Is the CCSD density matrix that of any state? HPP⁺ with P1–P2 at 2.2 Å, (10e, 9o)

The model geometry is linear, with these bond lengths in Å: P1–P2 1.87; P2–H 1.42. From there P1–P2 is set to 2.2 Å, the pieces moving rigidly. H is the Coulomb Hamiltonian of 10 electrons in the 9 natural orbitals of a ¹A₁ CASSCF/cc-pVDZ solution, with 10 inner orbitals (6 a₁, 2 b₁, 2 b₂) kept full. This finite model is defined by its integrals in double precision, and its lower bounds say nothing about the continuum.

Orbitals (C2v labels; main atomic weights):
1 (a₁): mainly s (σ); P1 3s 73%, P2 3s 14%
2 (a₁): σ(P2–H); P2 3s 38%, H 1s 29%
3 (a₁): σ(P1–P2); P1 3p 33%, P2 3p 30%, P2 3s 18%
4 (b₁), 5 (b₂): π(P1–P2); P2 3p 53%, P1 3p 46%
6 (b₁), 7 (b₂): π*(P1–P2); P1 3p 52%, P2 3p 47%
8 (a₁): σ*(P1–P2, P2–H); P1 3p 48%, P2 3s 24%
9 (a₁): σ*(P1–P2, P2–H); P2 3p 43%, H 1s 33%

The determinant Φ with occupations |222220000⟩ lies at −681.6263 hartree. E is H's lowest singlet eigenvalue, in millihartree (mEh) from there, and −E will be called the correlation energy. Which positivity conditions do the CCSD moments break, and does that take the CCSD energy below E?

Energy bounds are rounded outwards (lower ones down, upper ones up), and the Hartree–Fock, MP2, CCSD and CCSD(T) energies towards E. The bounds' gaps, and the percentages that follow, come from the printed numbers.

⟨H⟩ is linear in the one- and two-electron density matrices (the moments), so its minimum under conditions that every state obeys is a lower bound, here certified in interval arithmetic. The minimizing moments are called the optimum. With annihilators a, occupations n = a†a and their total N, ⟨B†B⟩ ≥ 0 for any linear combination B of monomials aa (D), a†a† (Q) or a†a (G). For aaa (T1) or a†aa (T2), the three-electron terms cancel in ⟨B†B + BB†⟩ ≥ 0. The moments are spin-invariant, and obey the sum rules ⟨X(N − 10)⟩ = ⟨XS_z⟩ = 0 for X = 1 or a†a.

Full CI (1,436 ¹A₁ functions) gives a state Ψ with the leading weights |222220000⟩ 0.765, |222022000⟩ 0.052, |222200200⟩ 0.052, |222111100⟩ 0.045, |221121010⟩ 0.013, |221210110⟩ 0.013. Ψ proves E ≤ −167.28 and is numerically exact, so a lower bound's gap to that is its own slack. MP2, CCSD (iterated from the CISD amplitudes) and CCSD(T) are floating-point values for the same H, on the restricted Hartree–Fock solution that Φ relaxes to. Its HOMO–LUMO gap is 0.35 hartree. In mEh from Φ, it lies at −1.28, MP2 at −155.55, CCSD at −161.14 and CCSD(T) at −163.94.

The CCSD moments are symmetrized matrix elements between its left (Λ) and right states. They obey the sum rules and give its energy, but since the two states differ, squares need not be positive. Like the optima, they are uncertified. In this selection, n with no arrow counts both spins, and S is an orbital's spin.
rounded mean of | Ψ | CCSD | DQG+T1+T2 | DQG
n₁ | 1.989 | 1.990 | 1.987 | 1.974
n₂ | 1.972 | 1.974 | 1.971 | 1.955
n₃ | 1.932 | 1.943 | 1.928 | 1.920
n₄, n₅ | 1.793 | 1.790 | 1.785 | 1.795
n₆, n₇ | 0.211 | 0.213 | 0.219 | 0.216
n₈ | 0.079 | 0.069 | 0.084 | 0.097
n₉ | 0.020 | 0.018 | 0.021 | 0.032
a†₆↑a†₆↓a₄↓a₄↑ | −0.237 | −0.243 | −0.237 | −0.227
a†₈↑a†₈↓a₃↓a₃↑ | −0.094 | −0.090 | −0.096 | −0.093
a†₈↑a†₈↓a₂↓a₂↑ | −0.046 | −0.045 | −0.046 | −0.041
S₄·S₅ | −0.034 | −0.043 | −0.039 | −0.042
S₃·S₈ | −0.013 | −0.010 | −0.014 | −0.015

An eigenvalue is the least value of a condition's mean square over B with coefficients of norm 1. For the CCSD moments:
condition | eigenvalue | its operator B
D | −0.0034 | 0.68 a₇↓a₆↑ − 0.68 a₇↑a₆↓ + 0.18 a₅↓a₄↑ − 0.18 a₅↑a₄↓
Q | −0.0036 | 0.68 a†₄↑a†₅↓ − 0.68 a†₄↓a†₅↑ + 0.18 a†₆↑a†₇↓ − 0.18 a†₆↓a†₇↑
G | −0.0044 | 0.49 a†₄↑a₇↑ + 0.49 a†₄↓a₇↓ + 0.49 a†₅↑a₆↑ + 0.49 a†₅↓a₆↓ + …
T1 | −0.0020 | 0.65 a₇↓a₆↑a₁↑ − 0.65 a₇↑a₆↓a₁↑ + 0.17 a₅↓a₄↑a₁↑ − 0.17 a₅↑a₄↓a₁↑ − 0.12 a₈↓a₇↑a₄↑ + …
T2 | −0.0063 | 0.45 n₇↓a₅↑ + 0.40 n₇↑a₅↑ − 0.36 a†₅↓a₇↓a₇↑ + 0.27 a†₆↓a₇↓a₄↑ − 0.27 n₅↓a₅↑ + …

CCSD violates D, for example on orbitals 4, 5 [π(P1–P2)] and 6, 7 [π*(P1–P2)]. Take B₁ = a₅↓a₄↑, B₂ = a₅↑a₄↓ and B₃ = a₇↓a₆↑.
rounded mean of | Ψ | CCSD
B₁†B₁ = n₄↑n₅↓ | 0.8302 | 0.8183
B₂†B₂ = n₄↓n₅↑ | 0.8302 | 0.8183
B₃†B₃ = n₆↑n₇↓ | 0.0374 | 0.0281
B₁†B₂ = a†₄↑a†₅↓a₅↑a₄↓ | −0.0229 | −0.0285
B₁†B₃ = a†₄↑a†₅↓a₇↓a₆↑ | −0.1184 | −0.1068
B₂†B₃ = a†₄↓a†₅↑a₇↓a₆↑ | 0.1003 | 0.1192
For B = B₁ − B₂ + 7B₃, the last column gives ⟨B†B⟩ = 0.8183 + 0.8183 + 49×0.0281 + 2×0.0285 − 14×0.1068 − 14×0.1192 = −0.0935, against 0.4770 in Ψ.

CCSD violates Q, for example on orbitals 4 [π(P1–P2)] and 6 [π*(P1–P2)]. Take B₁ = a†₆↑a†₆↓ and B₂ = a†₄↑a†₄↓.
rounded mean of | Ψ | CCSD
B₁†B₁ = (1−n₆↑)(1−n₆↓) = 1 − n₆↑ − n₆↓ + n₆↑n₆↓ | 0.8602 | 0.8560
B₂†B₂ = (1−n₄↑)(1−n₄↓) = 1 − n₄↑ − n₄↓ + n₄↑n₄↓ | 0.0690 | 0.0673
B₁†B₂ = a₆↓a₆↑a†₄↑a†₄↓ = a†₄↑a†₄↓a₆↓a₆↑ | −0.2366 | −0.2434
In the last column the cross term's size exceeds the Cauchy–Schwarz limit √(0.8560×0.0673) = 0.2400. For B = 2B₁ + 7B₂, ⟨B†B⟩ = 4×0.8560 + 49×0.0673 − 28×0.2434 = −0.0935, against 0.1970 in Ψ.

CCSD violates G, for example on orbitals 4, 5 [π(P1–P2)] and 6, 7 [π*(P1–P2)]. Take B₁ = a†₆↓a₅↓ and B₂ = a†₄↑a₇↑.
rounded mean of | Ψ | CCSD
B₁†B₁ = n₅↓(1−n₆↓) = n₅↓ − n₅↓n₆↓ | 0.8157 | 0.8040
B₂†B₂ = (1−n₄↑)n₇↑ = n₇↑ − n₄↑n₇↑ | 0.0246 | 0.0153
B₁†B₂ = a†₅↓a₆↓a†₄↑a₇↑ = −a†₄↑a†₅↓a₇↑a₆↓ | −0.1003 | −0.1192
In the last column the cross term's size exceeds the Cauchy–Schwarz limit √(0.8040×0.0153) = 0.1109. For B = B₁ + 6B₂, ⟨B†B⟩ = 0.8040 + 36×0.0153 − 12×0.1192 = −0.0756, against 0.4977 in Ψ.

CCSD violates T1, for example on orbitals 1 [mainly s (σ)], 4, 5 [π(P1–P2)] and 6, 7 [π*(P1–P2)]. Take B₁ = a₄↓a₄↑a₁↑, B₂ = a₅↓a₅↑a₁↑, B₃ = a₇↓a₇↑a₁↑ and B₄ = a₆↓a₆↑a₁↑ (braces are anticommutators).
rounded mean of | Ψ | CCSD
{B₁†, B₁} = n₁↑n₄↑n₄↓ + (1−n₁↑)(1−n₄↑)(1−n₄↓) = 1 − n₁↑ − n₄↑ − n₄↓ + n₁↑n₄↑ + n₁↑n₄↓ + n₄↑n₄↓ | 0.8584 | 0.8534
{B₂†, B₂} = n₁↑n₅↑n₅↓ + (1−n₁↑)(1−n₅↑)(1−n₅↓) | 0.8584 | 0.8534
{B₃†, B₃} = n₁↑n₇↑n₇↓ + (1−n₁↑)(1−n₇↑)(1−n₇↓) | 0.0732 | 0.0717
{B₄†, B₄} = n₁↑n₆↑n₆↓ + (1−n₁↑)(1−n₆↑)(1−n₆↓) | 0.0732 | 0.0717
{B₁†, B₂} = [n₁↑ + (1−n₁↑)]a†₄↑a†₄↓a₅↓a₅↑ = a†₄↑a†₄↓a₅↓a₅↑ | 0.0092 | 0.0107
{B₁†, B₃} = [n₁↑ + (1−n₁↑)]a†₄↑a†₄↓a₇↓a₇↑ = a†₄↑a†₄↓a₇↓a₇↑ | −0.0179 | −0.0174
{B₁†, B₄} = [n₁↑ + (1−n₁↑)]a†₄↑a†₄↓a₆↓a₆↑ = a†₄↑a†₄↓a₆↓a₆↑ | −0.2366 | −0.2434
{B₂†, B₃} = [n₁↑ + (1−n₁↑)]a†₅↑a†₅↓a₇↓a₇↑ = a†₅↑a†₅↓a₇↓a₇↑ | −0.2366 | −0.2434
{B₂†, B₄} = [n₁↑ + (1−n₁↑)]a†₅↑a†₅↓a₆↓a₆↑ = a†₅↑a†₅↓a₆↓a₆↑ | −0.0179 | −0.0174
{B₃†, B₄} = [n₁↑ + (1−n₁↑)]a†₇↑a†₇↓a₆↓a₆↑ = a†₇↑a†₇↓a₆↓a₆↑ | 0.0108 | 0.0122
For B = B₁ − B₂ − 4B₃ + 4B₄, the last column gives ⟨B†B + BB†⟩ = 0.8534 + 0.8534 + 16×0.0717 + 16×0.0717 − 2×0.0107 + 8×0.0174 − 8×0.2434 − 8×0.2434 + 8×0.0174 − 32×0.0122 = −0.0266, against 0.1960 in Ψ.

CCSD violates T2, for example on orbitals 1 [mainly s (σ)], 4, 5 [π(P1–P2)] and 6, 7 [π*(P1–P2)]. Take B₁ = a†₆↓a₅↓a₁↑, B₂ = a†₆↑a₅↑a₁↑, B₃ = a†₄↑a₇↑a₁↑ and B₄ = a†₄↓a₇↓a₁↑.
rounded mean of | Ψ | CCSD
{B₁†, B₁} = n₁↑n₅↓(1−n₆↓) + (1−n₁↑)(1−n₅↓)n₆↓ = n₆↓ + n₁↑n₅↓ − n₁↑n₆↓ − n₅↓n₆↓ | 0.81303 | 0.80068
{B₂†, B₂} = n₁↑n₅↑(1−n₆↑) + (1−n₁↑)(1−n₅↑)n₆↑ | 0.81253 | 0.80035
{B₃†, B₃} = n₁↑(1−n₄↑)n₇↑ + (1−n₁↑)n₄↑(1−n₇↑) | 0.02781 | 0.01894
{B₄†, B₄} = n₁↑(1−n₄↓)n₇↓ + (1−n₁↑)n₄↓(1−n₇↓) | 0.02731 | 0.01861
{B₁†, B₂} = −[n₁↑ + (1−n₁↑)]a†₅↓a†₆↑a₆↓a₅↑ = −a†₅↓a†₆↑a₆↓a₅↑ | −0.00283 | 0.00215
{B₁†, B₃} = −[n₁↑ + (1−n₁↑)]a†₄↑a†₅↓a₇↑a₆↓ = −a†₄↑a†₅↓a₇↑a₆↓ | −0.10031 | −0.11919
{B₁†, B₄} = −[n₁↑ + (1−n₁↑)]a†₄↓a†₅↓a₇↓a₆↓ = −a†₄↓a†₅↓a₇↓a₆↓ | 0.01810 | −0.01236
{B₂†, B₃} = −[n₁↑ + (1−n₁↑)]a†₄↑a†₅↑a₇↑a₆↑ = −a†₄↑a†₅↑a₇↑a₆↑ | 0.01810 | −0.01236
{B₂†, B₄} = −[n₁↑ + (1−n₁↑)]a†₄↓a†₅↑a₇↓a₆↑ = −a†₄↓a†₅↑a₇↓a₆↑ | −0.10031 | −0.11919
{B₃†, B₄} = −[n₁↑ + (1−n₁↑)]a†₄↓a†₇↑a₇↓a₄↑ = −a†₄↓a†₇↑a₇↓a₄↑ | −0.00283 | 0.00215
For B = B₁ + B₂ + 6B₃ + 7B₄, the last column gives ⟨B†B + BB†⟩ = 0.80068 + 0.80035 + 36×0.01894 + 49×0.01861 + 2×0.00215 − 12×0.11919 − 14×0.01236 − 12×0.01236 − 14×0.11919 + 84×0.00215 = −0.04064, against 1.58407 in Ψ.

The lower bounds L are:
conditions | L | gap over −E | seconds
DQ | −1376.00 | 723% | 0.6
DQG | −195.58 | 17% | 0.8
DQG+T1 | −183.66 | 9.8% | 1.5
DQG+T1+T2 | −170.21 | 1.8% | 10
Each comes with an identity ⟨H⟩ − L = a sum of squares, which holds for any moments that obey the sum rules. Split by condition, the certificates found give, in mEh:
certificate | moments | D | Q | G | T1 | T2 | rounding | ⟨H⟩ − L
DQ | Ψ | 130.79 | 1077.92 | – | – | – | 0.01 | 1208.72
DQ | CCSD | 131.47 | 1083.39 | – | – | – | 0.00 | 1214.86
DQG | Ψ | 1.11 | 7.52 | 19.66 | – | – | 0.01 | 28.30
DQG | CCSD | 1.13 | 7.25 | 26.07 | – | – | −0.01 | 34.44
DQG+T1 | Ψ | 0.12 | 1.77 | 6.91 | 7.57 | – | 0.01 | 16.38
DQG+T1 | CCSD | 0.14 | 1.87 | 14.26 | 6.25 | – | 0.00 | 22.52
DQG+T1+T2 | Ψ | 0.01 | 0.11 | 0.60 | 0.00 | 2.21 | 0.00 | 2.93
DQG+T1+T2 | CCSD | 0.02 | 0.17 | 2.54 | 0.00 | 6.34 | 0.00 | 9.07

CCSD is at least 6.14 mEh above E (about 3.7% of −E), although no state has its moments. CCSD(T) is at least 3.34 mEh above E (about 2.0% of −E). MP2 is at least 11.73 mEh above E (about 7.0% of −E).